A particle in a convex pentagon

The vertices are A(0, 0), B(3, 0), C(4, 1), D(2, 3) and E(0, 2). Bound the lowest eigenvalue λ of the continuum −∇² with hard walls.

Bounds are rounded outwards (lower ones down, upper ones up), and mean energies are rounded up. Gaps and errors come from the printed bounds.

Each side has a linear function d that vanishes on it, and a point's distance from it is d/|∇d|.

side | function | length | value at (3/2, 3/2) | length/distance
AB | d₁ = y | 3 | 3/2 | 2
BC | d₂ = y + 3 − x | √2 | 3 | 2/3
CD | d₃ = 5 − x − y | 2√2 | 2 | 2
DE | d₄ = x + 4 − 2y | √5 | 5/2 | 2
EA | d₅ = x | 2 | 3/2 | 4/3

The area is S = 8.5, the perimeter P = 11.479, and the last column adds up to Q = 8.0000. As 3d₁ + d₃ + d₄ = 9, the inradius is R ≤ 9/(3 + √2 + √5) ≤ 1.354. With j = 2.4048255… the first zero of J₀, the classical inequalities for convex regions give:

name | inequality | bound
Hersch | λ ≥ (π/2R)² | 1.345
Makai | λ ≥ (πP/4S)² | 1.124
Faber–Krahn | λ ≥ πj²/S | 2.137
Pólya–Szegő | λ ≤ j²Q/2S | 2.722
Pólya | λ ≤ (πP/2S)² | 4.500

Next, |∇ψ|² = (1/13)(2∂xψ − 3∂yψ)² + (1/13)(3∂xψ + 2∂yψ)². The longest chords in these directions are (7/8)×(2, −3) (between B and (5/4, 21/8)) and 1×(3, 2) (between A and (3, 2)). On a chord t×v, the squared derivative along v costs at least π²/t², so λ ≥ π²(64/637 + 1/13) ≥ 1.750.

Barta's bound is the infimum of −∇²φ/φ for a positive φ. With φ = d₁^0.8 d₂^0.3 d₃^0.9 d₄^0.5 d₅^0.8 that ratio is

0.16/d₁² + 0.42/d₂² + 0.18/d₃² + 1.25/d₄² + 0.16/d₅² − 0.48/(d₁d₂) + 1.44/(d₁d₃) + 1.6/(d₁d₄) + 0.9/(d₂d₄) + 0.48/(d₂d₅) − 0.9/(d₃d₄) + 1.44/(d₃d₅) − 0.8/(d₄d₅).

Exact Bernstein coefficients on 19 triangles show it to be at least 1.53. At (1.6, 1.4), where d = (1.4, 2.8, 2, 2.8, 1.6), it is 1.535. This bound is below Faber–Krahn's.

Crouzeix–Raviart elements prove λ₂ ≥ 5.02, so Temple's bound is mean − variance/(5.02 − mean). The trial states are d₁d₂d₃d₄d₅ times a polynomial. The mean energy and variance below belong to the polynomial that is best for Temple, and Rayleigh's upper bound has its own.

degree | terms | mean | variance | Temple | Rayleigh | gap/Rayleigh | time
0 | 1 | 2.40443 | 0.663 | 2.150 | 2.40443 | 11% | 10 ms
1 | 3 | 2.466 | 0.6334 | 2.217 | 2.403 | 7.7% | 10 ms
2 | 6 | 2.423 | 0.4494 | 2.249 | 2.384 | 5.7% | 20 ms
4 | 15 | 2.5002 | 0.497 | 2.302 | 2.378 | 3.2% | 20 ms
6 | 28 | 2.537 | 0.517 | 2.328 | 2.377 | 2.1% | 40 ms
8 | 45 | 2.5344 | 0.482 | 2.340 | 2.37571 | 1.5% | 60 ms

Lehmann–Goerisch with 426 quintic finite-element functions gives 2.375389 ≤ λ ≤ 2.375391. Measured from the latter, Temple's error at degree 8 is about 110 times Rayleigh's. At B, with 135.0°, ψ grows as r^1.33, but these polynomials as r².